A sum of squares for three coupled anharmonic coordinates

(a) A particle in three dimensions has H = −∇² + V with V = y⁴/2 + y²z² + 4z⁴ + x² + 4xz (ħ²/2m = 1). E₀ is its lowest energy. Enclose E₀ between a sum of squares and a Gaussian.
(b) As in (a), with V = y⁴ + y²z² + 4z⁴ + x² + 4xz.
(c) As in (a), with V = 9y⁴ + y²z² + 4z⁴ + x² + 4xz.

Bounds are rounded outwards (lower ones down, upper ones up). Gaps and percentages come from the rounded numbers as printed.

(a) For any real vector field W, H = ΣAᵢ†Aᵢ + U with Aᵢ = ∂ᵢ + Wᵢ and U = V + div W − |W|². So E₀ ≥ min U.

W = (x/2, y/2, z/2) has div W = 3/2 and |W|² = x²/4 + y²/4 + z²/4, so
  U = y⁴/2 + y²z² + 4z⁴ + 3x²/4 + 4xz − y²/4 − z²/4 + 3/2
    = (1/2)(y² + z² − 3/4)² + (7/2)(z² − 29/42)² + (3/4)(x + 8z/3)² + y²/2 − 907/2016
and E₀ ≥ −907/2016 > −0.45.

W = (0, y, z) has div W = 2 and |W|² = y² + z², so
  U = y⁴/2 + y²z² + 4z⁴ + x² + 4xz − y² − z² + 2
    = (1/2)(y² + z² − 1)² + (7/2)(z² − 4/7)² + (x + 2z)² + 5/14
and E₀ ≥ 5/14 > 0.35.

W = (x/2 + 5z/6, y, 5x/6 + 11z/6) has div W = 10/3 and |W|² = 17x²/18 + 35xz/9 + y² + 73z²/18, so
  U = y⁴/2 + y²z² + 4z⁴ + x²/18 + xz/9 − y² − 73z²/18 + 10/3
    = (1/2)(y² + z² − 1)² + (7/2)(z² − 17/36)² + (1/18)(x + z)² + 7z²/36 + 5321/2592
and E₀ ≥ 5321/2592 > 2.05.

Upper bound. Let ψ² be Gaussian with covariance C = [[α, 0, κ], [0, β, 0], [κ, 0, δ]] and mean 0, so that its kinetic energy is tr C⁻¹/4. Here ⟨V⟩ = 3β²/2 + βδ + 12δ² + α + 4κ. With α = 1, β = 1/2, δ = 1/4 and κ = −1/4, E₀ ≤ (1/3 + 1/2 + 4/3) + (3/8 + 1/8 + 3/4 + 1 − 1) = 41/12 < 3.42.

So 2.05 ≤ E₀ ≤ 3.42, a gap of 32% of the zero-point energy (4.27). Numerically (uncertified) E₀ ≈ 3.270. On the same scale the lower bounds −0.45, 0.35 and 2.05 miss it by 87%, 68% and 29%, and the upper by 3.5%.

(b) W = (x/2, y/2, z/2) has div W = 3/2 and |W|² = x²/4 + y²/4 + z²/4, so
  U = y⁴ + y²z² + 4z⁴ + 3x²/4 + 4xz − y²/4 − z²/4 + 3/2
    = (y² + z²/2 − 3/8)² + (15/4)(z² − 25/36)² + (3/4)(x + 8z/3)² + y²/2 − 97/216
and E₀ ≥ −97/216 > −0.45.

W = (0, y, z) has div W = 2 and |W|² = y² + z², so
  U = y⁴ + y²z² + 4z⁴ + x² + 4xz − y² − z² + 2
    = (y² + z²/2 − 1/2)² + (15/4)(z² − 3/5)² + (x + 2z)² + 2/5
and E₀ ≥ 2/5 = 0.4.

W = (x/2 + 5z/6, 7y/6, 5x/6 + 11z/6) has div W = 7/2 and |W|² = 17x²/18 + 35xz/9 + 49y²/36 + 73z²/18, so
  U = y⁴ + y²z² + 4z⁴ + x²/18 + xz/9 − 49y²/36 − 73z²/18 + 7/2
    = (y² + z²/2 − 49/72)² + (15/4)(z² − 17/36)² + (1/18)(x + z)² + z²/9 + 713/324
and E₀ ≥ 713/324 > 2.20.

Upper bound. Here ⟨V⟩ = 3β² + βδ + 12δ² + α + 4κ. With α = 2/3, β = 1/3, δ = 1/4 and κ = −1/6, E₀ ≤ (9/20 + 3/4 + 6/5) + (1/3 + 1/12 + 3/4 + 2/3 − 2/3) = 107/30 < 3.57.

So 2.20 ≤ E₀ ≤ 3.57, a gap of 31% of the zero-point energy (4.47). Numerically (uncertified) E₀ ≈ 3.466. On the same scale the lower bounds −0.45, 0.40 and 2.20 miss it by 88%, 69% and 28%, and the upper by 2.3%.

(c) W = (x/2, y/2, z/2) has div W = 3/2 and |W|² = x²/4 + y²/4 + z²/4, so
  U = 9y⁴ + y²z² + 4z⁴ + 3x²/4 + 4xz − y²/4 − z²/4 + 3/2
    = 9(y² + z²/18 − 1/24)² + (143/36)(z² − 399/572)² + (3/4)(x + 8z/3)² + y²/2 − 513/1144
and E₀ ≥ −513/1144 > −0.45.

W = (0, 2y, z) has div W = 3 and |W|² = 4y² + z², so
  U = 9y⁴ + y²z² + 4z⁴ + x² + 4xz − 4y² − z² + 3
    = 9(y² + z²/18 − 2/9)² + (143/36)(z² − 86/143)² + (x + 2z)² + 160/143
and E₀ ≥ 160/143 > 1.11.

W = (x/2 + 5z/6, 13y/6, 5x/6 + 11z/6) has div W = 9/2 and |W|² = 17x²/18 + 35xz/9 + 169y²/36 + 73z²/18, so
  U = 9y⁴ + y²z² + 4z⁴ + x²/18 + xz/9 − 169y²/36 − 73z²/18 + 9/2
    = 9(y² + z²/18 − 175/648)² + (143/36)(z² − 197/396)² + (1/18)(x + z)² + y²/6 + z²/9 + 10195/3564
and E₀ ≥ 10195/3564 > 2.86.

Upper bound. Here ⟨V⟩ = 27β² + βδ + 12δ² + α + 4κ. With α = 2/3, β = 1/6, δ = 1/4 and κ = −1/6, E₀ ≤ (9/20 + 3/2 + 6/5) + (3/4 + 1/24 + 3/4 + 2/3 − 2/3) = 563/120 < 4.70.

So 2.86 ≤ E₀ ≤ 4.70, a gap of 33% of the zero-point energy (5.56). Numerically (uncertified) E₀ ≈ 4.562. On the same scale the lower bounds −0.45, 1.11 and 2.86 miss it by 90%, 62% and 31%, and the upper by 2.5%.